Using the spin of an open shell in a 2-RDM bound: 6 electrons in 6 orbitals of the triplet [CH2]B=[N] with its C–H4 and C–H5 bonds stretched to 1.80 Å

The triplet CH₂BN (SMILES [CH2]B=[N]), with its C–H4 and C–H5 bonds stretched from 1.08 to 1.80 Å. It lies in the yz plane. Bond lengths in Å: B–N 1.26. We keep 6 electrons in 6 delocalized ROHF/cc-pVDZ orbitals of the triplet, named by their main parts, and freeze the other 14. Filled in the mean field: 1 = σ(C–H4) + σ(C–H5), 2 = σ(C–H4) − σ(C–H5). Half filled: 3 = πy(B–N), 4 = px(C). Empty: 5 = σ*(C–H4) + σ*(C–H5), 6 = σ*(C–H4) − σ*(C–H5).

H = Σ h_pq E_pq + ½ Σ (pq|rs)(E_pq E_rs − δ_qr E_ps), where E_pq = a_p†a_q + b_p†b_q, and a and b annihilate up and down electrons. Our bounds are for this finite model, defined by these rounded integrals, with h_pq = h_qp, (pq|rs) = (qp|rs) = (rs|pq) and all others zero. All energies are in millihartree.
h11 = −2262, h22 = −2018, h33 = −1425, h44 = −2118, h55 = −1833, h66 = −1868, h15 = −330, h23 = −10, h26 = −303, h36 = 26
(11|11) = 462, (11|22) = 384, (11|33) = 174, (11|44) = 403, (11|55) = 427, (11|66) = 416, (22|22) = 372, (22|33) = 181, (22|44) = 350, (22|55) = 378, (22|66) = 396, (33|33) = 554, (33|44) = 238, (33|55) = 162, (33|66) = 186, (44|44) = 508, (44|55) = 356, (44|66) = 411, (55|55) = 437, (55|66) = 411, (66|66) = 459
(12|12) = 93, (13|13) = 3, (14|14) = 36, (15|15) = 117, (16|16) = 45, (23|23) = 8, (24|24) = 12, (25|25) = 79, (26|26) = 109, (34|34) = 2, (35|35) = 3, (36|36) = 5, (45|45) = 20, (46|46) = 17, (56|56) = 108
(11|15) = 93, (11|23) = 21, (11|26) = 55, (11|36) = −9, (22|15) = 25, (22|23) = 18, (22|26) = 32, (22|36) = −12, (33|15) = 19, (33|23) = −35, (33|26) = 28, (33|36) = 34, (44|15) = 121, (44|23) = 1, (44|26) = 121, (44|36) = 3, (55|15) = 43, (55|23) = 25, (55|26) = 7, (55|36) = −16, (66|15) = 56, (66|23) = 18, (66|26) = 69, (66|36) = −11
(12|13) = 15, (12|16) = −15, (12|25) = −58, (12|35) = −12, (12|56) = 91, (13|16) = −4, (13|25) = −12, (13|35) = −2, (13|56) = 16, (14|45) = 25, (15|23) = −6, (15|26) = 90, (15|36) = 10, (16|25) = 51, (16|35) = 9, (16|56) = −30, (23|26) = −9, (23|36) = −5, (24|46) = 13, (25|35) = 15, (25|56) = −74, (26|36) = 11, (35|56) = −15

How cheaply can we narrow the window on the energy E of the lowest triplet, and how much comes from its spin alone? The variational 2-RDM (two-electron reduced density matrix) lower bound, or bootstrap, is a semidefinite program. Its unknowns are the one- and two-body moments (expectation values), and it minimizes ⟨H⟩ under conditions that the true state meets. The moments that it finds, the minimizer, need not be those of any state. They can be taken real, and averaged over spin rotations and the changes of orbitals' signs that leave H unchanged. For an open shell, averaging over rotations makes the program smaller but the bound weaker. We start with the sum rules ⟨N⟩ = 6, ⟨E_pq N⟩ = 6⟨E_pq⟩ and ⟨S²⟩ = 2, and with ⟨O†O⟩ ≥ 0 for every O that removes two electrons (the P condition), adds two (Q) or moves one (G). Our plan from the start is to take the state with Sz = S in place of the average over rotations. In the first step we compare that with some cheap conditions, and then we set a target for the gap. At each later step we try further conditions, going on to larger ones, up to a limit, if none gains much. We shortlist them by their results, and from that list keep the cheapest that meets the target, or else the cheapest that gains at least half as much as the best.

For orbital 1, say, α1 = a1†a1, β1 = b1†b1, α1′ = 1 − α1, n1 = E11, m1 = 2 − n1, q1 = n1 − 1, S1 is its spin, and s1 projects on single occupation. A configuration lists the number of electrons in each orbital. The upper bound comes from a trial state, here the lowest triplet eigenvector, at −7614.321. Its main configurations, with their weights rounded down, are 221100 85.8%, 111111 4.4%, 021120 2.2%, 121110 2.0%, 201102 1.8%, 201120 1.4%. Numbers are computed in floating point unless they are called proved. Proved bounds are rounded outwards. Unproved energies and gains can be off by 1 in their last digit, as we round them so that they add up. Working uses the printed numbers, an expectation value given without working uses the unrounded moments, and a 0 may be a small number rounded.

Step 1. P, Q and G give −7625.889, which leaves a gap of 11.568. We show a few of the moments, rounded, in units of 10⁻⁴. We mostly pick ones that differ a lot from the trial state's, or that a test below depends on.
moment | meaning | trial state | minimizer
q3 | excess electrons in πy(B–N) | −4 | 5
m1n5 | holes in orbital 1 times electrons in orbital 5 | 1735 | 2353
m2n6 | holes in orbital 2 times electrons in orbital 6 | 1500 | 2020
m2q3 | holes in orbital 2 times excess electrons in πy(B–N) | 11 | 159
S2·S4 | spin correlation of orbital 2 and px(C) | −104 | 189
S3·S6 | spin correlation of πy(B–N) and orbital 6 | 28 | −208
E51E62 | electrons from orbital 1 to orbital 5 and from orbital 2 to orbital 6 | −2332 | −2955
Against the trial state, the minimizer changes the terms of H that move no electrons by +14.08. Among the others, it saves most on moving two electrons from orbitals 1 and 2 to orbitals 5 and 6 (−7.49), then a pair from orbital 1 to orbital 5 (−5.98), then a pair from orbital 2 to orbital 6 (−4.76).

To find the numbered tests, we scan thousands of simple inequalities at the minimizer, and pick a few that it breaks, favouring short ones with a large estimated gain.

(1) X = α3 + β3 − α2′ takes integer values, so X(X − 1) ≥ 0.
⟨½X(X − 1)⟩ = ⟨α2′ − α2′α3 − α2′β3 + α3β3⟩ = 725 − 443 − 362 + 29 = −51, which is impossible. The trial state gives 10.3.

Erdahl's T2 condition is ⟨O†O + OO†⟩ ≥ 0 for any sum O of products of a creator followed by two annihilators. The three-body terms cancel.
(2) This tests the amplitude for moving an electron from orbital 1 to orbital 5 with the T2 operators u = a4†a1a5, v = a4†a2a6 and w = b4†a5b5, writing (u,v) for ⟨u†v + vu†⟩.
(u,u) = ⟨α1α4′α5 + α1′α4α5′⟩ = ⟨α5 + α1′α4 − α1′α5 − α4α5⟩ = 822 + 360 − 604 − 372 = 206
(v,v) = ⟨α2α4′α6 + α2′α4α6′⟩ = ⟨α6 + α2′α4 − α2′α6 − α4α6⟩ = 625 + 277 − 534 − 351 = 17
(w,w) = ⟨β4′α5β5 + β4α5′β5′⟩ = ⟨β4 − β4α5 − β4β5 + α5β5⟩ = 4986 − 441 − 372 + 487 = 4660
(u,v) = ⟨a2†a6†a5a1⟩ = −138
(u,w) = ⟨−a4†b5†b4a1⟩ = 941
(v,w) = 0
For O = 5u + 5v − w, (O,O) = 25(206) + 25(17) + 4660 + 50(−138) − 10(941) − 10(0) = −6075, which is impossible. The trial state gives 4027.

T2′ extends T2 by letting each of its two squares add its own single annihilators, on any of the same orbitals, to O. Three sets in braces give the orbitals for each of O's three factors. We can ask that a few orbitals have a positive reduced density matrix, with only the electron numbers and spins that the other orbitals can complete. Its higher moments are new unknowns, shared with any other condition on those orbitals.
A condition's cost is its number of Lagrange multipliers: one for an equation or inequality, and r(r + 1)/2 for each spin block with r rows, which makes 2034 for P, Q and G. Its least eigenvalue is that of its matrix at the current minimizer, in the moments' units, with a row for each distinct product of operators. Its gain is the rise in the bound when we add it and solve again. A density matrix has a row for each allowed state. Higher moments are chosen to make the least eigenvalue as large as possible, even where kept conditions share them.
Instead of averaging over rotations, we can take the member |ψ⟩ of the multiplet with Sz = S. Its up and down moments are then separate unknowns, the sum rules say that N↑ − 4, N↓ − 2 and S₊ = Σ a_p†b_p annihilate it, and each block has one change in Sz instead of one spin.
To search for good orbitals for a type of condition, we estimate the gains of many choices, solve with up to three of the most promising, and list the best. Other candidates may just take the orbitals of a numbered test. In all we solve with 13 conditions, and list 8.
condition | cost | least eigenvalue | gain
(2) with any coefficients | 6 | −119 | 1.330
density matrix of {2,3} | 15 | −13 | 0.104
T2 on {4}†{5,6}{1,2,5} | 81 | −219 | 2.112
density matrix of {1,4,5} | 103 | −20 | 1.503
density matrices of {1,2,5} and {1,4,5} | 206 | −20 | 2.922
T2′ on {1,2,5,6}†{4}{1,5,6} | 673 | −359 | 3.808
T2 on {1,2,5}†{4,6}{1,2,4} | 681 | −323 | 2.808
P, Q and G for Sz = S | 5772 | – | 8.324
Taking Sz = S gains most in this table, but we put a low cap on the others' cost. Adding all of T1 instead, as defined below, would gain 9.092 at a cost of 2695. As planned, we take Sz = S from now on, and the gap falls to 3.244. We set a target of 0.4.

Step 2.
moment | meaning | trial state | minimizer
m1n5 | holes in orbital 1 times electrons in orbital 5 | 1735 | 2017
q4n5 | excess electrons in px(C) times electrons in orbital 5 | 0 | 38
α2 − β2 | spin density of orbital 2 | 36 | 93
α4 − β4 | spin density of px(C) | 9548 | 9464
E51² | a pair from orbital 1 to orbital 5 | −2984 | −3347

T1 is like T2, but for products of three annihilators. The negative eigenvalues of the whole T1 matrix, over spin orbitals, add up to −1471 in those units, with most weight on products of the orbitals 125 (10%), 256 (7%), 156 (6%) and 155 (6%). Those of T2 add up to −6410, led by 2†15 (5%), 6†15 (4%), 1†26 (3%) and 5†26 (3%).

(3) This tests the amplitude for moving a pair from orbital 2 to orbital 5 with the T1 operators u = b1a5b5, v = b2a5b6 and w = b1a2b2.
(u,u) = ⟨β1α5β5 + β1′α5′β5′⟩ = ⟨β1′ − β1′α5 − β1′β5 + α5β5⟩ = 824 − 647 − 534 + 439 = 82
(v,v) = ⟨β2α5β6 + β2′α5′β6′⟩ = ⟨β2′ − β2′α5 − β2′β6 + α5β6⟩ = 737 − 305 − 389 + 262 = 305
(w,w) = ⟨β1α2β2 + β1′α2′β2′⟩ = ⟨1 − β1′ − α2′ − β2′ + β1′α2′ + β1′β2′ + α2′β2′⟩ = 10000 − 824 − 644 − 737 + 327 + 129 + 399 = 8650
(u,v) = ⟨b2†b6†b5b1⟩ = −158
(u,w) = ⟨a5†b5†b2a2⟩ = −1045
(v,w) = ⟨−a5†b6†b1a2⟩ = 1026
For O = 10u + 2v + w, (O,O) = 100(82) + 4(305) + 8650 + 40(−158) + 20(−1045) + 4(1026) = −5046, which is impossible. The trial state gives 1502.

(4) An orbital that is empty or doubly occupied acts as a spin ½ (Anderson's pseudospin), which adding a pair flips. W = ¼[(n4 − 1)(n5 − 1) + (E45² + E54²)] is a product of the pseudospins of px(C) and orbital 5. It is ¼ or −¾ if neither is singly occupied, and otherwise 0. So W ≤ ¼(1 − s4).
⟨¼(1 − s4) − W⟩ = ⟨¼ α5 + ¼ β5 + ½ α4β4 − ¼ α4α5 − ¼ β4α5 − ¼ α4β5 − ¼ β4β5 − a5†b5†b4a4⟩ = ¼(824) + ¼(719) + ½(0) − ¼(623) − ¼(217) − ¼(696) − ¼(46) − 0 = −9.75, which is impossible. The trial state gives 0.

(5) X = α4 + β4 − β5 takes integer values, so X(X − 1) ≥ 0.
⟨½X(X − 1)⟩ = ⟨β5 + α4β4 − α4β5 − β4β5⟩ = 719 + 0 − 696 − 46 = −23, which is impossible. The trial state gives 0.

Braces limit O to some orbitals. Spin-resolved P, Q and G count only the part of O|ψ⟩ whose spin equals its Sz = M ≥ 0. With O′ = [S₊, O] and O″ = [S₊, O′], its squared norm is ⟨O†O⟩ − ⟨O′†O′⟩/(2M + 2) + ⟨O″†O″⟩/(2(2M + 2)(2M + 3)).
We solve with 14 conditions, and list 10.
condition | cost | least eigenvalue | gain
(4) alone | 1 | – | 0.017
(3) with any coefficients | 6 | −49 | 0.100
density matrix of {4,5} | 26 | – | 0.026
T1 on {1,2,5} | 92 | −46 | 0.136
T1 on {1,2}{2,5}{2,5,6} | 326 | −61 | 0.864
T2 on {4}†{1,5,6}{1,2,5,6} | 504 | −80 | 0.795
T1 on {2,6}{1,2,5}{1,5,6} | 526 | −81 | 1.309
spin-resolved P | 906 | −9.7 | 0.052
spin-resolved Q | 906 | −9.8 | 0.023
spin-resolved G | 3960 | −123 | 0.359
We keep T1 on {1,2}{2,5}{2,5,6}, and the gap falls to 2.380.

Step 3.
moment | meaning | trial state | minimizer
m1n5 | holes in orbital 1 times electrons in orbital 5 | 1735 | 1892
α3 − β3 | spin density of πy(B–N) | 9952 | 9879
α4 − β4 | spin density of px(C) | 9548 | 9472
S3·S6 | spin correlation of πy(B–N) and orbital 6 | 28 | −2
E62² | a pair from orbital 2 to orbital 6 | −2783 | −3017

The negative eigenvalues of T1 add up to −987, led by 125 (9%), 256 (7%), 145 (5%) and 124 (5%). Those of T2 add up to −4259, led by 2†15 (3%), 5†26 (3%), 6†15 (3%) and 1†26 (3%).

(6) This tests the amplitude for moving two electrons from orbitals 2 and 5 to orbitals 1 and 6 with the T1 operators u = b1a2b5, v = b2a3b3, w = a1b1b6 and x = b3a5b5.
(u,u) = ⟨β1α2β5 + β1′α2′β5′⟩ = ⟨β5 + β1′α2′ − β1′β5 − α2′β5⟩ = 203
(v,v) = ⟨β2α3β3 + β2′α3′β3′⟩ = ⟨β2′ − β2′α3 − β2′β3 + α3β3⟩ = 12
(w,w) = ⟨α1β1β6 + α1′β1′β6′⟩ = ⟨β6 + α1′β1′ − α1′β6 − β1′β6⟩ = 485
(x,x) = ⟨β3α5β5 + β3′α5′β5′⟩ = ⟨1 − β3 − α5 − β5 + β3α5 + β3β5 + α5β5⟩ = 8914
(u,v) = 0
(u,w) = ⟨−a1†b6†b5a2⟩ = 311
(u,x) = ⟨a5†b3†b1a2⟩ = 368
(v,w) = 0
(v,x) = ⟨−a5†b5†b2a3⟩ = 379
(w,x) = 0
For O = 14u + 13v − 9w − x, (O,O) = 196(203) + 169(12) + 81(485) + 8914 + 364(0) − 252(311) − 28(368) − 234(0) − 26(379) + 18(0) = −8515, which is impossible. The trial state gives 3312.

We solve with 21 conditions, and list 12. From a long list like this one we also drop some at random, but never the best of all.
condition | cost | least eigenvalue | gain
(6) with any coefficients | 10 | −20 | 0.093
T1 on {2,3,6} | 92 | −13 | 0.080
T2′ on {2,4} | 216 | −14 | 0.014
T2 on {4}†{1,2}{1,2,5,6} | 336 | −39 | 0.223
T1 on {1,2}{1,5,6}{2,5,6} | 526 | −33 | 0.393
T1 on {2,6}{1,2,5}{1,5,6} | 526 | −39 | 0.465
T1 on {1,2,5,6} | 620 | −41 | 0.488
spin-resolved Q | 906 | −6.0 | 0.013
spin-resolved P | 906 | −5.5 | 0.013
T1 on {1,2,5}{1,2,5}{2,3,5,6} | 1178 | −33 | 0.970
T2′ on {4,5}†{1,5}{2,6} | 1262 | −43 | 0.416
spin-resolved G | 3960 | −111 | 0.290
We keep T1 on {1,2,5,6}, and the gap falls to 1.892.

Step 4.
moment | meaning | trial state | minimizer
m2q4 | holes in orbital 2 times excess electrons in px(C) | 0 | −26
q4n6 | excess electrons in px(C) times electrons in orbital 6 | 0 | −23
α3 − β3 | spin density of πy(B–N) | 9952 | 9892
α4 − β4 | spin density of px(C) | 9548 | 9485
S3·S4 | spin correlation of πy(B–N) and px(C) | 2339 | 2282
Against the trial state, the minimizer changes the terms of H that move no electrons by +2.77. Among the others, it saves most on moving a pair from orbital 2 to orbital 6 (−2.20), then a pair from orbital 1 to orbital 5 (−1.89), then an electron from orbital 1 to orbital 5 (−1.09).

The negative eigenvalues of T1 add up to −676, led by 125 (7%), 146 (6%), 456 (6%) and 124 (5%). Those of T2 add up to −2731, led by 5†26 (2%), 2†15 (2%), 6†15 (2%) and 1†26 (2%).

(7) X = α2′ + α4 + β4 − 1 takes integer values, so X(X − 1) ≥ 0.
⟨½X(X − 1)⟩ = ⟨1 − α2′ − α4 − β4 + α2′α4 + α2′β4 + α4β4⟩ = 10000 − 652 − 9742 − 256 + 621 + 10 + 2 = −17, which is impossible. The trial state gives 0.

(8) This tests a diagonal element of T1 on px(C) and orbital 6, with u = a4b4a6.
(u,u) = ⟨α4β4α6 + α4′β4′α6′⟩ = ⟨1 − α4 − β4 − α6 + α4β4 + α4α6 + β4α6⟩ = 10000 − 9742 − 256 − 654 + 2 + 515 + 121 = −14, which is impossible. The trial state gives 0.

We solve with 19 conditions, and list 12.
condition | cost | least eigenvalue | gain
(7) alone | 1 | – | 0.037
density matrix of {4,6} | 26 | – | 0.022
density matrix of {2,4} | 26 | – | 0.045
T1 on {2,3,4,6} | 620 | −15 | 0.176
spin-resolved Q | 906 | −4.8 | 0.022
spin-resolved P | 906 | −8.5 | 0.024
T1 on {4}{1,2,3,4}{1,2,4,5,6} | 1280 | −32 | 0.401
T2′ on {2,3,6} | 1896 | −10 | 0.122
T2 on {1,2,5,6}†{4}{1,2,5,6} | 2624 | −39 | 0.419
T1 on {1,2,4,5,6} | 2660 | −32 | 0.522
T1 on {1,2,3,5,6} | 2660 | −28 | 1.186
spin-resolved G | 3960 | −69 | 0.205
We keep T1 on {1,2,3,5,6}, and the gap falls to 0.706.

Step 5.
moment | meaning | trial state | minimizer
m2 | holes in orbital 2 | 1338 | 1372
α2 − β2 | spin density of orbital 2 | 36 | 66
α4 − β4 | spin density of px(C) | 9548 | 9504
E62² | a pair from orbital 2 to orbital 6 | −2783 | −2860
E41E54 | electrons from orbital 1 to px(C) and from px(C) to orbital 5 | −1766 | −1870

The negative eigenvalues of T1 add up to −247, led by 124 (13%), 456 (13%), 146 (9%) and 245 (8%). Those of T2 add up to −882, led by 5†24 (4%), 2†45 (3%), 4†56 (3%) and 4†12 (3%).

(9) This tests the amplitude for moving an electron from orbital 1 to orbital 5 with the T1 operators u = a4b5b6, v = a1b4b6, w = b1a4b6 and x = b4a5b6.
(u,u) = ⟨α4β5β6 + α4′β5′β6′⟩ = ⟨1 − α4 − β5 − β6 + α4β5 + α4β6 + β5β6⟩ = 229
(v,v) = ⟨α1β4β6 + α1′β4′β6′⟩ = ⟨α1′ − α1′β4 − α1′β6 + β4β6⟩ = 360
(w,w) = ⟨β1α4β6 + β1′α4′β6′⟩ = ⟨β1′ − β1′α4 − β1′β6 + α4β6⟩ = 444
(x,x) = ⟨β4α5β6 + β4′α5′β6′⟩ = ⟨1 − β4 − α5 − β6 + β4α5 + β4β6 + α5β6⟩ = 8912
(u,v) = ⟨a4†b5†b4a1⟩ = −291
(u,w) = ⟨b5†b1 − b5†b1α4 − b5†b1β6⟩ = 49
(u,x) = ⟨−a4†b5†b4a5⟩ = −117
(v,w) = ⟨−a1†b4†b1a4⟩ = −4
(v,x) = ⟨a5†a1 − a5†a1β4 − a5†a1β6⟩ = 371
(w,x) = ⟨a5†b4†b1a4⟩ = −1176
For O = 18u + 15v − 4w − x, (O,O) = 324(229) + 225(360) + 16(444) + 8912 + 540(−291) − 144(49) − 36(−117) − 120(−4) − 30(371) + 8(−1176) = −8830, which is impossible. The trial state gives 6505.

The Brillouin conditions are ⟨[H, E_pq]⟩ = 0, which holds in any eigenstate.
We solve with 12 conditions, and list 9.
condition | cost | least eigenvalue | gain
Brillouin conditions | 15 | – | 0.000
T1 on {4}{6}{1,5} | 48 | −17 | 0.030
density matrix of {1,4,5} | 205 | – | 0.138
T2 on {4}†{1,5}{2,3,6} | 384 | −26 | 0.085
T1 on {1,4,5,6} | 620 | −17 | 0.048
spin-resolved Q | 906 | −2.4 | 0.007
spin-resolved P | 906 | −5.1 | 0.006
T1 on {1,2,4,5,6} | 2660 | −24 | 0.242
spin-resolved G | 3960 | −43 | 0.050
We keep the density matrix of {1,4,5}, and the gap falls to 0.568.

Step 6.
moment | meaning | trial state | minimizer
s4 | px(C) singly occupied | 10000 | 9981
α2 − β2 | spin density of orbital 2 | 36 | 57
α4 − β4 | spin density of px(C) | 9548 | 9509
S3·S4 | spin correlation of πy(B–N) and px(C) | 2339 | 2317
E62² | a pair from orbital 2 to orbital 6 | −2783 | −2846

The negative eigenvalues of T1 add up to −103, led by 246 (11%), 245 (8%), 126 (7%) and 146 (7%). Those of T2 add up to −408, led by 6†26 (4%), 5†26 (3%), 2†15 (3%) and 6†15 (3%).

We solve with 18 conditions, and list 12.
condition | cost | least eigenvalue | gain
T1 on {1,2,4,6} | 620 | −3.7 | 0.006
density matrices of {1,2,3}, {1,2,4}, {1,2,5} and {2,4,6} | 820 | – | 0.078
spin-resolved P | 906 | −4.4 | 0.016
spin-resolved Q | 906 | −0.24 | 0.002
T2′ on {2,4,6} | 1896 | −0.63 | 0.000
T1 on {1,5,6}{1,2,4,5}{1,4,5,6} | 2180 | −10 | 0.137
T1 on {1,2,4,5,6} | 2660 | −10 | 0.147
spin-resolved G | 3960 | −10 | 0.010
T2′ on {1,2,4,6}†{4,6}{1,2,4} | 5676 | −4.0 | 0.002
T2 on {1,2,4,5,6}†{2,4}{4,5,6} | 7130 | −11 | 0.018
all of T1 | 8610 | −12 | 0.194
T2 on {1,2,4,5,6}†{1,2,4}{4,5,6} | 17390 | −16 | 0.112
The last addition has raised the gain of spin-resolved P from 0.006 to 0.016. We keep all of T1, and the gap falls to 0.374.

That meets the target. All three spin-resolved conditions, in place of our additions, would leave 2.850. Leaving out each addition in turn would lose 0.000, 0.000, 0.000, 0.021 and 0.194. So T1 on {1,2,3,5,6}, the costliest that the target can spare, could now be dropped, which would save 2660 and leave a gap of 0.374. For comparison, P, Q and G for Sz = S would leave 0.395 with all of T1 at a cost of 8610, or 0.093 with all of T2′ at a cost of 109632.

For the conditions that we kept, the Lagrange multipliers write H as a constant plus terms with nonnegative expectation values (a sum-of-squares certificate, too long to print). Rounding them and the trial state, checking in exact arithmetic and rounding the result outwards proves −7614.695 ≤ E ≤ −7614.320.
Evaluating the certificate in the trial state shows where the remaining gap is, rounded so as to add up: 0.025 in P, 0.022 in Q, 0.197 in G, 0.016 in T1 on {1,2,3,5,6}, 0.018 in the density matrix of {1,4,5} and 0.096 in all of T1. The other conditions have under 0.001 each.